Sturmian bounds for Li₂H₆¹¹⁺ as a piece of the simple cubic lattice

Nuclei 1–8, of charges 1, 3, 1, 1, 1, 3, 1, 1, are fixed at (0,0,1), (0,1,0), (0,1,1), (1,1,0), (1,1,1), (1,2,0), (1,2,1) and (2,2,1), in units of 0.5. An electron in ℝ³, at distances r₁, …, r₈ from them, has H = −½Δ − 1/r₁ − 3/r₂ − 1/r₃ − 1/r₄ − 1/r₅ − 3/r₆ − 1/r₇ − 1/r₈ in atomic units. We enclose its ground energy E.

Bounds are rounded outwards (lower ones down, upper ones up), and the ratios Mv/v up for E's lower bound and down for its upper one. Gaps and percentages of −E come from the printed bounds.

The point group Cs makes the sites within {1,8}, {2,6} and {3,7} equivalent. The table gives the distances Rᵢⱼ, the potential of the other charges Zⱼ, and ⟨H⟩ (rounded up) in each nucleus's own 1s orbital. Distances, overlaps and matrices are shown rounded, but used unrounded.
site | to 1 | to 2 | to 3 | to 4 | to 5 | to 6 | to 7 | to 8 | Σ Zⱼ/Rᵢⱼ | 1s energy
1 | 0 | 0.707 | 0.5 | 0.866 | 0.707 | 1.22 | 1.12 | 1.41 | 12.9 | −8.75
2 | 0.707 | 0 | 0.5 | 0.5 | 0.707 | 0.707 | 0.866 | 1.22 | 13.0 | −16.7
3 | 0.5 | 0.5 | 0 | 0.707 | 0.5 | 0.866 | 0.707 | 1.12 | 17.2 | −9.64
4 | 0.866 | 0.5 | 0.707 | 0 | 0.5 | 0.5 | 0.707 | 0.866 | 19.1 | −9.97
5 | 0.707 | 0.707 | 0.5 | 0.5 | 0 | 0.707 | 0.5 | 0.707 | 17.3 | −9.80
Site 2 gives E ≤ −16.7, and merging all 12 units of charge gives E ≥ −72.

In the inner product of −½Δ + k²/2, k/rᵢ = Σₙ Pᵢₙ/n, where Pᵢₙ projects on the n² Sturmians of shell n about site i (hydrogen orbitals, all with exponent k). So H ≥ −k²/2 exactly when K = Σ ZᵢPᵢₙ/n is at most k (Birman–Schwinger). Past shell N, replacing 1/n by 1/(N+1) raises K and gives a lower bound on E, while replacing it by 0 gives an upper bound. As Σₙ Pᵢₙ = 1, either leaves a finite matrix.

For N = 1, K ≤ 6 + ½Σ ZᵢPᵢ₁, and that sum's nonzero eigenvalues are those of Mᵢⱼ = S(Rᵢⱼ)Zⱼ, with the overlap S(R) = (1+kR)e^(−kR). For a positive v, the top one lies between the least and greatest (Mv)ᵢ/vᵢ (Collatz–Wielandt). At k = 7.7, S(0.5) = 0.103, S(0.707) = 0.028, S(0.866) = 0.0097, S(1.12) = 0.0018, S(1.22) = 0.00084 and the rest are under 0.0005. Here are M, with its columns summed over equivalent sites, and a v:
M | 1,8 | 2,6 | 3,7 | 4 | 5 | v | Mv/v
1 | 1.000 | 0.086 | 0.105 | 0.010 | 0.028 | 1 | 1.229
2 | 0.029 | 3.084 | 0.113 | 0.103 | 0.028 | 1 | 3.357
3 | 0.105 | 0.339 | 1.028 | 0.028 | 0.103 | 1 | 1.603
4 | 0.019 | 0.619 | 0.056 | 1 | 0.103 | 1 | 1.798
5 | 0.056 | 0.167 | 0.206 | 0.103 | 1 | 1 | 1.533
So K ≤ 6 + 3.357/2 ≤ 7.7, and E ≥ −29.645.
For the upper bound, K ≥ Σ ZᵢPᵢ₁. At k = 4.3, S(0.5) = 0.367, S(0.707) = 0.193, S(0.866) = 0.114, S(1.12) = 0.047, S(1.22) = 0.032 and S(1.41) = 0.016. Here are M, with its columns summed over equivalent sites, and a v:
M | 1,8 | 2,6 | 3,7 | 4 | 5 | v | Mv/v
1 | 1.016 | 0.677 | 0.414 | 0.114 | 0.193 | 3 | 4.324
2 | 0.226 | 3.580 | 0.481 | 0.367 | 0.193 | 9 | 4.314
3 | 0.414 | 1.443 | 1.193 | 0.193 | 0.367 | 5 | 4.676
4 | 0.228 | 2.202 | 0.386 | 1 | 0.367 | 7 | 4.466
5 | 0.386 | 1.159 | 0.734 | 0.367 | 1 | 5 | 4.565
So K reaches 4.314 ≥ 4.3, and E ≤ −9.245.

More shells, with k tuned, give these bounds in interval arithmetic. Only functions invariant under Cs are needed, as the ground state is positive.
N | functions | tail 12/(N+1) | lower | upper | gap/(−E) | time
1 | 5 | 6 | −28.7 | −9.4 | 101% | 40 ms
2 | 23 | 4 | −21.0 | −14.5 | 34% | 30 ms
3 | 62 | 3 | −19.7 | −17.6 | 11% | 40 ms
4 | 130 | 12/5 | −19.37 | −18.70 | 3.5% | 50 ms
6 | 385 | 12/7 | −19.24 | −19.07 | 0.89% | 0.1 s
8 | 852 | 4/3 | −19.209 | −19.134 | 0.39% | 0.7 s
10 | 1595 | 12/11 | −19.197 | −19.156 | 0.21% | 2.6 s
From N = 6 to 10 the gap falls like N^−2.8. The upper bound passes site 2's −16.7 by N = 3. An uncertified Ritz calculation in 398 Gaussians gives −19.181.

A cut only misprices the weight beyond it. Here, uncertified, are the N = 10 trial state's weights ⟨Pᵢₙ⟩ in percent, the Gaussians' ⟨1/rᵢ⟩ = −∂E/∂Zᵢ, and the same derivative of the N = 2 lower bound.
site | n=1 | 2 | 3 | 4 | 5 | 6 | n>6 | ⟨1/rᵢ⟩ | at N=2
1 | 1.8 | 12.0 | 30.9 | 31.5 | 13.7 | 4.3 | 5.8 | 1.20 | 1.74
2 | 34.1 | 34.3 | 22.2 | 6.3 | 1.3 | 0.6 | 1.2 | 2.45 | 3.31
3 | 11.7 | 35.4 | 35.1 | 11.4 | 2.7 | 1.2 | 2.5 | 1.80 | 2.08
4 | 26.5 | 49.4 | 19.6 | 1.6 | 1.2 | 0.6 | 1.1 | 2.35 | 2.52
5 | 13.1 | 38.3 | 35.5 | 7.9 | 1.8 | 1.0 | 2.4 | 1.88 | 2.04
So ⟨−½Δ⟩ ≈ −19.18 + 2×1.20 + 6×2.45 + 2×1.80 + 2.35 + 1.88 ≈ 5.8. Cutting only some sites from 8 shells to 2 drops the lower bound from −19.21 to −19.79 for {1,8} (3.0% of −E), −19.55 for {2,6} (1.8%), −19.41 for {3,7} (1.0%), −19.29 for {5} (0.42%) and −19.25 for {4} (0.21%).

Multiplying every length by t, at N = 8, with the nuclear repulsion U ≥ 87.40/t:
t | E | gap/(−E) | E + U at least
0.25 | [−43.573, −43.550] | 0.053% | 306
0.5 | [−30.215, −30.178] | 0.12% | 144
0.75 | [−23.374, −23.321] | 0.23% | 93.1
1 | [−19.209, −19.134] | 0.39% | 68.1
1.25 | [−16.41, −16.30] | 0.67% | 53.5
1.5 | [−14.42, −14.26] | 1.1% | 43.8
2 | [−11.81, −11.52] | 2.5% | 31.8
E rises with t (Lieb–Simon), so each row's lower bound holds out to the next, starting from −72 at t = 0. That keeps E + U above Li²⁺'s −4.5 for all t ≤ 2.